An electron in a layer with a Coulomb-like wall potential, an electric field and a Robin wall: Temple and Lehmann bounds

In effective atomic units, H = −½ d²/dz² + 1/z − ½z acts in the 1D continuum region 0 < z < 4, with ψ = 0 at z = 0 and ∂ψ/∂z = −ψ at z = 4. The electric force is 0.5, towards the right wall. Enclose E, the lowest level.

Bounds, including intermediate ones, are rounded outwards (lower ones down, upper ones up). Gaps and percentages come from the printed numbers.

If E < ρ ≤ E₂, the second level, then (H − E)(H − ρ) ≥ 0. That gives Temple's E ≥ ⟨H⟩ − variance/(ρ − ⟨H⟩) whenever ⟨H⟩ < ρ. Since 1/z − ½z ≥ −1.75, and the second level without it is at least 0.8958, E₂ ≥ −0.8542. For a higher floor, a polynomial with one node whose local energy Hψ/ψ is proved to exceed 0.42 shows that E₂ does too. Rounding down, take ρ = 0.4.

Put z = 4x and write ψ = f(x). On 0 < x < 1,
  Hf = [−x f″ + (8 − 64x²)f]/(32x).
The measure is dx, and f needs f(0) = 0 and f′(1) = −4f(1). The first three basis functions are
  f₁ = 6x − 5x²,  Hf₁ = 29/16 − (5/4)x − 12x² + 10x³
  f₂ = 7x² − 6x³,  Hf₂ = −7/16 + (23/8)x − (3/2)x² − 14x³ + 12x⁴
  f₃ = 8x³ − 7x⁴,  Hf₃ = −(3/2)x + (37/8)x² − (7/4)x³ − 16x⁴ + 14x⁵
i, j | ⟨fᵢ, fⱼ⟩ | ⟨fᵢ, Hfⱼ⟩ | ⟨Hfᵢ, Hfⱼ⟩
1, 1 | 2 | −41/48 | 45389/26880
1, 2 | 13/10 | −2963/3360 | 10303/13440
2, 2 | 33/35 | −43/60 | 3439/5376
1, 3 | 14/15 | −1303/1680 | 49519/80640
2, 3 | 61/84 | −3/5 | 20357/40320
3, 3 | 37/63 | −703/1440 | 30439/73920

Alone, f₁ has ⟨H⟩ = −41/96 ≈ −0.4271 and variance 0.6619. Subtracting 0.6619/0.8271 ≈ 0.8003 gives E ≥ −1.228.
The 2×2 secular equation 245504ε² − 67872ε − 207601 = 0 has roots −0.79167 and 1.0682 (rounded up), so E ≤ −0.79167. Lehmann's vector, which maximizes the Temple bound, is near
  f = f₂ = 7x² − 6x³,
  Hf = −7/16 + (23/8)x − (3/2)x² − 14x³ + 12x⁴,
with ⟨H⟩ = −301/396 ≈ −0.76010 and variance 0.1007. Subtracting 0.1007/1.160 ≈ 0.08681 gives E ≥ −0.8470.
The 3×3 secular equation 872448ε³ − 2392704ε² − 1352352ε + 1038325 = 0 has roots −0.83306, 0.45829 and 3.1173 (rounded up), so E ≤ −0.83306. Lehmann's vector is near
  f = f₁ + 3f₂ + 9f₃ = 6x + 16x² + 54x³ − 63x⁴,
  Hf = 1/2 − (49/8)x + (201/8)x² − (191/4)x³ − 108x⁴ + 126x⁵,
with ⟨H⟩ ≈ −0.80823 and variance 0.03370. Subtracting 0.03370/1.208 ≈ 0.02790 gives E ≥ −0.8362.

More polynomials close the gap, which is given relative to Δ = E₂ − E ≈ 1.26:
functions | Ritz upper | Temple with Ritz's vector | Lehmann lower | gap/Δ | seconds
1 | −0.42 | −1.23 | −1.23 | 0.64 | 0.002
2 | −0.791 | −0.937 | −0.842 | 0.040 | 0.002
3 | −0.8330 | −0.8412 | −0.8359 | 0.0023 | 0.003
4 | −0.8330 | −0.8406 | −0.8351 | 0.0017 | 0.003
6 | −0.8339246 | −0.8339495 | −0.8339346 | 7.9e-6 | 0.007
8 | −0.83392520 | −0.83392665 | −0.83392587 | 5.3e-7 | 0.01
11 | −0.833925234692 | −0.833925234944 | −0.833925234789 | 7.7e-11 | 0.02

The lower bound that each floor gives, with three functions:
floor | ρ | Lehmann
potential's minimum | −0.8542 | no bound
local energy | 0.42 | −0.83544
At ρ = 0.4, raising the lower bound from −0.8359 to −0.833925234789 closes 68% of the 3-function gap.

The lowest level of H + gz is concave in g, with slope ⟨z⟩. Local-energy bounds put it above −0.802634 at g = 0.01, above −0.865266 at g = −0.01 and below −0.833925 at g = 0. The two chords give 3.1291 ≤ ⟨z⟩ ≤ 3.1341.